Testing twelve moments of five fermion modes

The c are fermion operators, and n = c†c. Does any state have these means?
  (a) ⟨n₁⟩ = 0.1, ⟨n₂⟩ = 0.3, ⟨n₃⟩ = 0.3, ⟨n₄⟩ = 0.4, ⟨n₅⟩ = 0.3, ⟨n₁n₃⟩ = 0, ⟨n₂n₄⟩ = 0.3, ⟨n₄n₅⟩ = 0.1, ⟨c†₂c₅⟩ = 0.2, ⟨n₄c†₂c₅⟩ = −0.2, ⟨c†₁c†₃c₄c₂⟩ = 0.3, ⟨c†₁c†₃c₅c₄⟩ = −0.1
  (b) ⟨n₁⟩ = 0.56, ⟨n₂⟩ = 0.6, ⟨n₃⟩ = 0.7, ⟨n₄⟩ = 0.54, ⟨n₅⟩ = 0.4, ⟨n₁n₃⟩ = 0.28, ⟨n₂n₄⟩ = 0.42, ⟨n₄n₅⟩ = 0.06, ⟨c†₂c₅⟩ = 0.08, ⟨n₄c†₂c₅⟩ = −0.06, ⟨c†₁c†₃c₄c₂⟩ = 0.06, ⟨c†₁c†₃c₅c₄⟩ = −0.02
  (c) ⟨n₁⟩ = 0.05, ⟨n₂⟩ = 0.7, ⟨n₃⟩ = 0.35, ⟨n₄⟩ = 0.2, ⟨n₅⟩ = 0.8, ⟨n₁n₃⟩ = 0.05, ⟨n₂n₄⟩ = 0.2, ⟨n₄n₅⟩ = 0.1, ⟨c†₂c₅⟩ = 0.15, ⟨n₄c†₂c₅⟩ = 0, ⟨c†₁c†₃c₄c₂⟩ = 0, ⟨c†₁c†₃c₅c₄⟩ = 0.2
  (d) ⟨n₁⟩ = 0.9, ⟨n₂⟩ = 0.7, ⟨n₃⟩ = 0.1, ⟨n₄⟩ = 0.15, ⟨n₅⟩ = 0.45, ⟨n₁n₃⟩ = 0.05, ⟨n₂n₄⟩ = 0.1, ⟨n₄n₅⟩ = 0.05, ⟨c†₂c₅⟩ = 0.1, ⟨n₄c†₂c₅⟩ = 0.4, ⟨c†₁c†₃c₄c₂⟩ = 0.1, ⟨c†₁c†₃c₅c₄⟩ = 0.05

(a) For A = x₁·c†₁c†₃ + x₂·c†₂c†₄ + x₃·c†₄c†₅ with real x, every state has ⟨A†A⟩ = xᵀMx ≥ 0 (the Q condition). Here Mᵢⱼ is the real part of ⟨Oᵢ†Oⱼ⟩, for the operators O in A. The given means are real, so the adjoint of each operator has the same mean:
  M₁₁ = 1 − ⟨n₁⟩ − ⟨n₃⟩ + ⟨n₁n₃⟩; M₁₂ = ⟨c†₁c†₃c₄c₂⟩; M₁₃ = ⟨c†₁c†₃c₅c₄⟩
  M₂₂ = 1 − ⟨n₂⟩ − ⟨n₄⟩ + ⟨n₂n₄⟩; M₂₃ = ⟨c†₂c₅⟩ − ⟨n₄c†₂c₅⟩
  M₃₃ = 1 − ⟨n₄⟩ − ⟨n₅⟩ + ⟨n₄n₅⟩
With the given numbers, M = [[0.6, 0.3, −0.1], [0.3, 0.6, 0.4], [−0.1, 0.4, 0.4]]. No principal 2 × 2 minor is negative. Completing squares,
  10xᵀMx = (1/4)(−x₁ + 4x₂ + 4x₃)² + 2(2x₁ + x₂)² − (9/4)x₁².

The squared forms are independent, so a negative coefficient makes xᵀMx negative for some x, and no state has these means. For example, A = c†₁c†₃ − 2c†₂c†₄ + 2c†₄c†₅ demands 9 − ⟨n₁⟩ − 4⟨n₂⟩ − ⟨n₃⟩ − 8⟨n₄⟩ − 4⟨n₅⟩ − 8⟨c†₂c₅⟩ + ⟨n₁n₃⟩ + 4⟨n₂n₄⟩ + 4⟨n₄n₅⟩ + 8⟨n₄c†₂c₅⟩ − 4⟨c†₁c†₃c₄c₂⟩ + 4⟨c†₁c†₃c₅c₄⟩ ≥ 0, but 9 − 0.1 − 4·0.3 − 0.3 − 8·0.4 − 4·0.3 − 8·0.2 + 4·0.3 + 4·0.1 + 8·(−0.2) − 4·0.3 + 4·(−0.1) = −0.2.

(b) With the given numbers, M = [[0.02, 0.06, −0.02], [0.06, 0.28, 0.14], [−0.02, 0.14, 0.12]]. Completing squares,
  50xᵀMx = (x₁ + 3x₂ − x₃)² + 5(x₂ + 2x₃)² − 15x₃².

No state has these means: A = 2c†₁c†₃ − c†₂c†₄ + c†₄c†₅ demands 6 − 4⟨n₁⟩ − ⟨n₂⟩ − 4⟨n₃⟩ − 2⟨n₄⟩ − ⟨n₅⟩ − 2⟨c†₂c₅⟩ + 4⟨n₁n₃⟩ + ⟨n₂n₄⟩ + ⟨n₄n₅⟩ + 2⟨n₄c†₂c₅⟩ − 4⟨c†₁c†₃c₄c₂⟩ + 4⟨c†₁c†₃c₅c₄⟩ ≥ 0, but 6 − 4·0.56 − 0.6 − 4·0.7 − 2·0.54 − 0.4 − 2·0.08 + 4·0.28 + 0.42 + 0.06 + 2·(−0.06) − 4·0.06 + 4·(−0.02) = −0.12.

(c) With the given numbers, M = [[0.65, 0, 0.2], [0, 0.3, 0.15], [0.2, 0.15, 0.1]]. Completing squares,
  20xᵀMx = (3/2)(2x₂ + x₃)² + (1/2)(8x₁ + x₃)² − 19x₁².

No state has these means: A = c†₁c†₃ + c†₂c†₄ − 2c†₄c†₅ demands 6 − ⟨n₁⟩ − ⟨n₂⟩ − ⟨n₃⟩ − 5⟨n₄⟩ − 4⟨n₅⟩ − 4⟨c†₂c₅⟩ + ⟨n₁n₃⟩ + ⟨n₂n₄⟩ + 4⟨n₄n₅⟩ + 4⟨n₄c†₂c₅⟩ + 2⟨c†₁c†₃c₄c₂⟩ − 4⟨c†₁c†₃c₅c₄⟩ ≥ 0, but 6 − 0.05 − 0.7 − 0.35 − 5·0.2 − 4·0.8 − 4·0.15 + 0.05 + 0.2 + 4·0.1 − 4·0.2 = −0.05.

(d) With the given numbers, M = [[0.05, 0.1, 0.05], [0.1, 0.25, −0.3], [0.05, −0.3, 0.45]]. Completing squares,
  20xᵀMx = (x₁ + 2x₂ + x₃)² + (x₂ − 8x₃)² − 56x₃².

No state has these means: A = c†₁c†₃ − c†₂c†₄ − c†₄c†₅ demands 3 − ⟨n₁⟩ − ⟨n₂⟩ − ⟨n₃⟩ − 2⟨n₄⟩ − ⟨n₅⟩ + 2⟨c†₂c₅⟩ + ⟨n₁n₃⟩ + ⟨n₂n₄⟩ + ⟨n₄n₅⟩ − 2⟨n₄c†₂c₅⟩ − 2⟨c†₁c†₃c₄c₂⟩ − 2⟨c†₁c†₃c₅c₄⟩ ≥ 0, but 3 − 0.9 − 0.7 − 0.1 − 2·0.15 − 0.45 + 2·0.1 + 0.05 + 0.1 + 0.05 − 2·0.4 − 2·0.1 − 2·0.05 = −0.15.